Three protons and four neutrons in the 0f7/2 shell with a delta force: bounds on the lowest I = 5/2, T = 1/2 level

Three protons and four neutrons occupy one j = 7/2 orbit, a finite basis of 16 states, as in the simplest model of ⁴⁷V on a ⁴⁰Ca core. In MeV,
H = −2 n₀ − 1.05 n₁ − 0.48 n₂ − 0.49 n₃ − 0.23 n₄ − 0.47 n₅ − 0.12 n₆ − 0.82 n₇,
where n_J counts the pairs of angular momentum J = 0, …, 7 (isospin 1 for even J, 0 for odd). The pair energies are those of an attractive contact force, scaled and rounded. Bound E, the lowest of the 16 levels with total spin I = 5/2 and isospin T = 1/2.

Bounds are rounded outwards (lower ones down, upper ones up), and the certificate's collected terms down. Gaps and percentages come from the printed numbers.

⟨H⟩ depends only on the mean n_J ≥ 0, so minimizing it under any conditions that every state obeys bounds E from below. There are 7·6/2 = 21 pairs, so E ≥ 21·(−2) = −42. Written as a sum over pairs, T² fixes Y = n₀ + n₂ + n₄ + n₆ at T(T + 1)/2 + 3·7·5/8 = 27/2. Likewise I² fixes X = 2 n₁ + 6 n₂ + 12 n₃ + 20 n₄ + 30 n₅ + 42 n₆ + 56 n₇ at I(I + 1) + 7·5·j(j + 1) = 35/4 + 2205/4 = 560. These sum rules give −26.89, at n₀ = 61/6, n₆ = 10/3 and n₇ = 15/2.

The square of the rank-k multipole operator (k = 2, …, 7) can't be negative. Recoupled into pairs, it is G_k = 7 + 2 Σ R_k(J) n_J ≥ 0, with R_k(J) = −8(−1)^J{7/2 7/2 J; 7/2 7/2 k} (a 6j symbol). The isovector one (k ≥ 1) is G′_k = 21 + 2 (Σ_(J even) − 3 Σ_(J odd)) R_k(J) n_J ≥ 0. The SO(5) quasi-spin Casimir gives n₀ = [(7 − v)(15 − v)/4 + t(t + 1) − 3/4]/8 at seniority v and reduced isospin t. State counting allows (v, t) = (3, 3/2), (3, 1/2), (5, 3/2), (5, 1/2) and (7, 1/2), with n₀ = 15/8, 3/2, 1, 5/8 and 0, so n₀ ≤ 15/8.

Of these 14 inequalities the minimum violates seven. Each step imposes the violated one that raises the bound most. Only the closest runners-up are named, and bounds come from the unrounded minima.
1. Imposing n₀ ≤ 15/8 gives E ≥ −14.78, at n₀ = 15/8, n₂ ≈ 9.67, n₆ ≈ 1.95 and n₇ = 15/2. In its place, G₇ (which was −13) would give −19.80, G₅ (which was −14) would give −20.66 and G′₁ (which was −32) would give −21.77.
2. G′₁ = 21 − (126 n₀ − 354 n₁ + 102 n₂ − 234 n₃ + 46 n₄ − 18 n₅ − 42 n₆ + 294 n₇)/63 is −32.1 there. Imposing G′₁ ≥ 0 gives E ≥ −14.06, at n₀ = 15/8, n₁ ≈ 2.34, n₂ ≈ 6.16, n₆ ≈ 5.46 and n₇ ≈ 5.16. In its place, G₇ (which was −5.8) would give −14.17.
3. G₃ = 7 − (462 n₀ + 286 n₁ + 22 n₂ − 186 n₃ − 202 n₄ + 6 n₅ + 238 n₆ − 98 n₇)/231 is −3.7 there. Imposing G₃ ≥ 0 gives E ≥ −13.75, at n₀ = 15/8, n₁ ≈ 2.341, n₂ ≈ 4.476, n₄ ≈ 2.757, n₆ ≈ 4.391 and n₇ ≈ 5.159.
4. G′₂ = 21 + (210 n₀ − 510 n₁ + 98 n₂ − 30 n₃ − 70 n₄ + 330 n₅ − 70 n₆ − 294 n₇)/105 is −1.65 there. Imposing G′₂ ≥ 0 gives E ≥ −13.65, at n₀ = 15/8, n₁ ≈ 2.23, n₂ ≈ 4.51, n₄ ≈ 2.70, n₅ ≈ 0.230, n₆ ≈ 4.41 and n₇ ≈ 5.04.
Now all 14 hold. For a certificate, subtract the conditions with rounded multipliers, collect terms, and give all 21 pairs the lowest coefficient:
H ≥ H − 1.247 (15/8 − n₀) − 0.07041 G′₁ − 0.1265 G₃ − 0.06006 G′₂ − 0.5412 (Y − 27/2) − 0.01149 (X − 560)
≥ 7.7771 − 1.0205 n₀ − 1.0203 n₁ − 1.0202 n₂ − 0.9741 n₃ − 1.0202 n₄ − 1.0203 n₅ − 1.0204 n₆ − 1.0204 n₇
≥ 7.7771 − 21·1.0205 ≥ −13.66. The unrounded certificate, which isn't printed, proves the stronger −13.65.
Leaving out one group at a time, the linear program falls to −14.88 without seniority, to −14.08 without the G′_k and to −14.06 without the odd-rank G_k, and can spare the even-rank G_k.

Trial states in this sector bound E from above. One of greatest G₂, with n_J ≈ 1.58, 1.12, 4.12, 1.38, 3.01, 0.96, 4.80, 4.04, gives E ≤ −12.01. The best I = 5/2, T = 1/2 vector in 279 determinants (50 ms), with n_J ≈ 1.78, 1.06, 3.86, 1.26, 3.04, 1.29, 4.82, 3.88, gives E ≤ −12.21. The best vector's excess of 1.45 MeV over −13.66 comes from the certificate's terms (multiplier times value in the unrounded state), led by 0.06006·10.6 for G′₂ (44%), 0.07041·5.07 for G′₁ (25%), 0.1265·2.08 for G₃ (18%), 1.247·0.0958 for (15/8 − n₀) (8%) and 0.0464·1.26 for n₃ (4%). The other 1% is rounding and smaller terms.

For O of the form a†a†a† (T1) or a†a†a (T2), the three-body terms of O†O + OO† ≥ 0 cancel, which leaves 37 matrix conditions on the n_J, of size ≤ 8. Step 4 violates 20, above all T2 at rank 9/2 and isospin 1/2. That one implies −4 n₀ + 58 n₁ − 26 n₂ + 157 n₃ − 4 n₄ + 74 n₅ + 20 n₆ − 54 n₇ ≥ 0, where step 4 has −173, and this cut alone gives −13.16. With all 37, a minimum (uncertified) has n_J ≈ 1.88, 1.65, 3.70, 0.70, 3.20, 0.95, 4.72, 4.20.
conditions | E ≥ | gap | time
sum rules | −26.89 | 441% | <1 ms
linear program | −13.65 | 43% | 2 ms
+ T1 | −12.96 | 23% | 30 ms
+ T2 | −12.80 | 18% | 70 ms
Gaps to the upper bound are shares of the 3.33 MeV of binding below −8.88, the mean energy of all T = 1/2 states. So −12.80 ≤ E ≤ −12.21 MeV, with the lower bound from the T2 row, whose own certificate isn't printed.

Nearby spins have these numbers of levels, two lower bounds and upper bound.
I | levels | linear program | + T1, T2 | E ≤
1/2 | 7 | −13.28 | −12.36 | −10.78
3/2 | 11 | −13.71 | −12.85 | −11.84
5/2 | 16 | −13.65 | −12.80 | −12.21
7/2 | 20 | −14.51 | −13.56 | −12.89
9/2 | 20 | −13.47 | −12.63 | −11.59
11/2 | 21 | −13.34 | −12.52 | −11.74
13/2 | 20 | −12.73 | −11.87 | −10.85
15/2 | 17 | −13.02 | −12.21 | −11.17
The lowest T = 1/2 level lies at or below −12.89. Run on all 16 possible spins, listed or not, the linear program leaves I = 1/2, 3/2, 5/2, 7/2, 9/2, 11/2 or 15/2 for it, the least bound among the rest being −12.73 at I = 13/2. Adding T1 and T2 proves that I = 7/2, the least bound among the rest being −12.85 at I = 3/2.